Temple's inequality for a particle on the 4-sphere

(a) A particle on the unit 4-sphere has H = −∇² + V with V = 2 cos θ − (1/4) cos³θ (ħ²/2m = 1), where θ is the angle from a pole. E₀ is its lowest energy. Enclose E₀ from the mean and variance of H in simple states, with a proved bound on the next level.
(b) As in (a), with V = 2 cos θ − cos³θ.
(c) As in (a), with V = 2 cos θ − 4 cos³θ.

Bounds are rounded outwards (lower ones down, upper ones up), and energy variances are rounded up. Gaps and percentages come from the rounded numbers as printed.

(a) The ground state has no node, so work among functions of θ alone. Here ∇²ψ = ψ″ + 3ψ′ cot θ, with weight sin³θ. With c = cos θ ∈ [−1, 1], V = 2c − c³/4.

Let E₁ be the next level in this sector. Without V, level n is n(n + 3). Since
  V + 7/4 = −c³/4 + 2c + 7/4 = (c + 1)[(c + 1)(1/2 − c/4) + 5/4] ≥ 0
min–max gives E₁ ≥ 4 − 7/4 = 9/4.

If E₁ ≥ ρ, then (H − E₀)(H − ρ) ≥ 0, so a state of mean energy η < ρ and variance σ² gives Temple's bounds η − σ²/(ρ − η) ≤ E₀ ≤ η. Take ρ = 9/4.

For ψ = 1 − c/2, Hψ = c⁴/8 − c³/4 − c². Averaging over the normalized measure, ⟨cⁿ⁺²⟩/⟨cⁿ⟩ = (n + 1)/(n + 5) and odd moments vanish, so ⟨c²⟩ = 1/5, ⟨c⁴⟩ = 3/35, ⟨c⁶⟩ = 1/21 and ⟨c⁸⟩ = 1/33. Then
  ‖ψ‖² = ⟨c²/4 − c + 1⟩ = 1/20 + 1 = 21/20
  (ψ, Hψ) = ⟨−c⁵/16 + c⁴/4 + c³/4 − c²⟩ = 3/140 − 1/5 = −5/28
  ‖Hψ‖² = ⟨c⁸/64 − c⁷/16 − 3c⁶/16 + c⁵/2 + c⁴⟩ = 1/2112 − 1/112 + 3/35 = 5711/73920
so η = (−5/28)/(21/20) = −25/147 and σ² = (5711/73920)/(21/20) − (25/147)² < 0.0447. Thus E₀ ≥ −25/147 − 0.0447/(9/4 + 25/147) > −0.1886.

So −0.1886 ≤ E₀ ≤ −0.1700, a gap of 1.2% of the zero-point energy (1.58). Numerically (uncertified) E₀ ≈ −0.17481. On the same scale the lower bound misses it by 0.87%, and the upper by 0.30%. With the numerical E₁ ≈ 4.047 for ρ, this state would give about −0.18067 (uncertified).

(b) With c = cos θ ∈ [−1, 1], V = 2c − c³.

Without V, level n is n(n + 3). Since
  V + 7/6 = −c³ + 2c + 7/6 = (c + 3/4)²(3/2 − c) + (5c/16 + 31/96) ≥ 0
min–max gives E₁ ≥ 4 − 7/6 = 17/6.

Take ρ = 17/6.

For ψ = 1 − c/3, Hψ = c⁴/3 − c³ − 2c²/3 + 2c/3. Averaging over the normalized measure, ⟨cⁿ⁺²⟩/⟨cⁿ⟩ = (n + 1)/(n + 5) and odd moments vanish, so ⟨c²⟩ = 1/5, ⟨c⁴⟩ = 3/35, ⟨c⁶⟩ = 1/21 and ⟨c⁸⟩ = 1/33. Then
  ‖ψ‖² = ⟨c²/9 − 2c/3 + 1⟩ = 1/45 + 1 = 46/45
  (ψ, Hψ) = ⟨−c⁵/9 + 2c⁴/3 − 7c³/9 − 8c²/9 + 2c/3⟩ = 2/35 − 8/45 = −38/315
  ‖Hψ‖² = ⟨c⁸/9 − 2c⁷/3 + 5c⁶/9 + 16c⁵/9 − 8c⁴/9 − 8c³/9 + 4c²/9⟩ = 1/297 + 5/189 − 8/105 + 4/45 = 442/10395
so η = (−38/315)/(46/45) = −19/161 and σ² = (442/10395)/(46/45) − (19/161)² < 0.0277. Thus E₀ ≥ −19/161 − 0.0277/(17/6 + 19/161) > −0.1274.

So −0.1274 ≤ E₀ ≤ −0.1180, a gap of 0.97% of the zero-point energy (0.967). Numerically (uncertified) E₀ ≈ −0.12155. On the same scale the lower bound misses it by 0.60%, and the upper by 0.37%. With the numerical E₁ ≈ 4.052 for ρ, this state would give about −0.12466 (uncertified).

(c) With c = cos θ ∈ [−1, 1], V = 2c − 4c³.

Without V, level n is n(n + 3). Since
  V + 2 = −4c³ + 2c + 2 = (1 − c)[4(c + 1/2)² + 1] ≥ 0
min–max gives E₁ ≥ 4 − 2 = 2.

Take ρ = 2.

For ψ = 1, Hψ = 2c − 4c³. Averaging over the normalized measure, ⟨cⁿ⁺²⟩/⟨cⁿ⟩ = (n + 1)/(n + 5) and odd moments vanish, so ⟨c²⟩ = 1/5, ⟨c⁴⟩ = 3/35 and ⟨c⁶⟩ = 1/21. Then
  (ψ, Hψ) = ⟨−4c³ + 2c⟩ = 0
  ‖Hψ‖² = ⟨16c⁶ − 16c⁴ + 4c²⟩ = 16/21 − 48/35 + 4/5 = 4/21
so η = 0 and σ² = 4/21. Thus E₀ ≥ −(4/21)/(2) = −2/21 > −0.095239.

For ψ = 1 − 5c/32 + 7c³/32, Hψ = −7c⁶/8 + 17c⁴/16 − c³/16 − 5c²/16 + c/16. With ⟨c⁸⟩ = 1/33, ⟨c¹⁰⟩ = 3/143 and ⟨c¹²⟩ = 1/65 as well,
  ‖ψ‖² = ⟨49c⁶/1024 − 35c⁴/512 + 7c³/16 + 25c²/1024 − 5c/16 + 1⟩ = 7/3072 − 3/512 + 5/1024 + 1 = 769/768
  (ψ, Hψ) = ⟨−49c⁹/256 + 189c⁷/512 − 455c⁶/512 − 15c⁵/64 + 139c⁴/128 − 7c³/512 − 165c²/512 + c/16⟩ = −65/1536 + 417/4480 − 33/512 = −23/1680
  ‖Hψ‖² = ⟨49c¹²/64 − 119c¹⁰/64 + 7c⁹/64 + 429c⁸/256 − 31c⁷/128 − 169c⁶/256 + 11c⁵/64 + 23c⁴/256 − 5c³/128 + c²/256⟩ = 49/4160 − 357/9152 + 13/256 − 169/5376 + 69/8960 + 1/1280 = 115/192192
so η = (−23/1680)/(769/768) = −368/26915 and σ² = (115/192192)/(769/768) − (368/26915)² < 0.000411. Thus E₀ ≥ −368/26915 − 0.000411/(2 + 368/26915) > −0.013877.

So −0.013877 ≤ E₀ ≤ −0.013672, a gap of 0.010% of the zero-point energy (1.99). Numerically (uncertified) E₀ ≈ −0.0137383. On the same scale the lower bounds −0.095239 and −0.013877 miss it by 4.1% and 0.0070%, and the upper bounds 0.000000 and −0.013672 by 0.69% and 0.0033%. With the numerical E₁ ≈ 3.978 for ρ, the last state would give about −0.0137756 (uncertified).